Two-sided Dirac bounds for a muon bound to a uniformly charged Zr nucleus

In the continuum in three dimensions (ħ = c = 1, unit mass), the radial Dirac equations are G′ + κG/r = (1 + E − V)F and F′ − κF/r = (1 − E + V)G, with V = −0.292(3 − r²/8.41)/5.8 for r < 2.9 and −0.292/r beyond. This models a fixed nucleus with Z = 40, with rounded parameters and no other forces, and mc² is taken as 105.7 MeV. Bound the lowest level above −1 for κ = −1 (1s1/2), κ = −2 (2p3/2) and κ = 1 (2p1/2). Errors are relative to the binding energy 1 − E.

Bounds are rounded outwards (lower ones down, upper ones up). Errors come from the printed numbers.

Eliminating F shows that Q = ∫[(G′ + κG/r)²/(1 + E − V) + (1 − E + V)G²] dr vanishes on an eigenfunction. Its denominator is positive for E > −1, as V ≤ 0. Completing the square with any guess y(r) for −F/G gives Q ≥ ∫(1 + y²)(L − E)G² dr, where L = V + (1 − y² + y′ − 2κy/r)/(1 + y²). So E ≥ inf L. Since Q falls as E rises, any G with Q < 0 at a trial energy under 1 puts a level below it (Talman's minimax). Averages are taken in G². From a simple start, and with coefficients from convex optimization, each step adds the term that does best and can be rounded and proved in interval arithmetic, with near ties going to the shorter formula. A few of the others, picked by rank, are compared with it, using unrounded and uncertified optima. The tables give L at a few radii, the lower bound's error, and the time to round and prove it. Errors are measured from the middle of a validated node count's interval.

Take κ = −1 (1s1/2). As V ≥ −0.292/r, E ≥ √(1 − 0.292²) ≥ 0.9564 (26%).
1. With y = 0.15, L = V + (0.9775 + 0.3/r)/1.0225 ≥ 0.9559, tightest at r = ∞.
2. Adding r e^(−r) removes 77% of the error. That gain would be 92% as large with r/√(4 + r²) and 15% with e^(−0.2r). With y = 0.1275 − 0.17r e^(−r), y′ + 2y/r = 0.255/r + 0.17(r − 3)e^(−r) and L ≥ 0.9632, tightest at r ≈ 2.3 and 7.2.
3. Adding r/√(4 + r²) removes 46% of the error. That gain would be 93% as large with e^(−r) and 3.9% with r/(100 + r²). With y = 0.03 − 0.093r e^(−r) + 0.099r/√(4 + r²), y′ + 2y/r = 0.06/r + 0.093(r − 3)e^(−r) + 0.198(6 + r²)/(4 + r²)^(3/2) and L ≥ 0.9642, tightest at r ≈ 2.5 and 7.8.
A node count gives 0.9653734 < E < 0.9653735.
step | L(1) | L(3) | L(5.7) | L(9.7) | L(20) | error | time
1 | 1.1043 | 0.9565 | 0.9562 | 0.9561 | 0.9561 | 27% | 20 ms
2 | 0.9759 | 0.9662 | 0.9639 | 0.9639 | 0.9660 | 6.3% | 0.1 s
3 | 0.9671 | 0.9660 | 0.9649 | 0.9644 | 0.9656 | 3.4% | 0.2 s
G = r e^(−0.22r) has ⟨V⟩ ≈ −0.0578916 and ⟨0.22²/(1.96603 − V)⟩ ≈ 0.0239203, whose sum is below −0.03397, so E ≤ 0.96603 (1.9%). G = r e^(−0.268√(r² + 9)) has ⟨V⟩ ≈ −0.06032796 and ⟨(0.268r/√(9 + r²))²/(1.965394 − V)⟩ ≈ 0.02572110, whose sum is below −0.034606, so E ≤ 0.965394 (0.059%). The Schrödinger equation gives about 0.965591, rest mass included, which these bounds exclude even without the node count.

Take κ = −2 (2p3/2). As V ≥ −0.292/r, E ≥ √(1 − (0.292/2)²) ≥ 0.989284 (0.23%).
1. With y = 0.073394, y′ + 4y/r = 0.293576/r and L ≥ 0.989284, tightest at r = ∞.
A node count gives 0.98930898 < E < 0.98930899.
step | L(4) | L(9.5) | L(16) | L(25) | L(40) | error | time
1 | 0.989285 | 0.989285 | 0.989285 | 0.989284 | 0.989284 | 0.23% | 20 ms
G = r² e^(−0.15r) has ⟨V⟩ ≈ −0.021872713 and ⟨0.15²/(1.9893152 − V)⟩ ≈ 0.011187831, whose sum is below −0.0106848, so E ≤ 0.9893152 (0.058%). G = r² e^(−0.148√(r² + 2.25)) has ⟨V⟩ ≈ −0.021420011 and ⟨(0.148r/√(2.25 + r²))²/(1.98931 − V)⟩ ≈ 0.010729973, whose sum is below −0.01069, so E ≤ 0.98931 (0.0095%).

Take κ = 1 (2p1/2).
1. With y = −1.402/r + 0.07, y′ − 2y/r = 4.206/r² − 0.14/r and L ≥ 0.98876, tightest at r ≈ 0 and 13.
2. Adding r/(25 + r²) removes 87% of the error. That gain would be 97% as large with e^(−0.1r). With y = −1.4018/r + 0.0738 − 0.079r/(25 + r²), y′ − 2y/r = 4.2054/r² − 0.1476/r + 0.079(25 + 3r²)/(25 + r²)² and L ≥ 0.989066, tightest at r ≈ 8.4 and 24.
A node count gives 0.98911105 < E < 0.98911106.
step | L(4) | L(9.1) | L(16) | L(24) | L(40) | error | time
1 | 0.99237 | 0.98903 | 0.98881 | 0.98903 | 0.98939 | 3.2% | 0.1 s
2 | 0.989589 | 0.989067 | 0.989073 | 0.989068 | 0.989078 | 0.41% | 0.1 s
G = r² e^(−0.15r) has ⟨V⟩ ≈ −0.021872713 and ⟨(3/r − 0.15)²/(1.9891135 − V)⟩ ≈ 0.010986198, whose sum is below −0.0108865, so E ≤ 0.9891135 (0.022%). G = r^1.98 e^(−0.149r) has ⟨V⟩ ≈ −0.021944716 and ⟨(2.98/r − 0.149)²/(1.989113 − V)⟩ ≈ 0.011057662, whose sum is below −0.010887, so E ≤ 0.989113 (0.018%).

Without the node counts, the best bounds above put E(−2) − E(−1) between 2.52 and 2.66 MeV, and E(1) − E(−2) between −0.0258 and −0.0180 MeV, which fixes the sign of this spin–orbit splitting.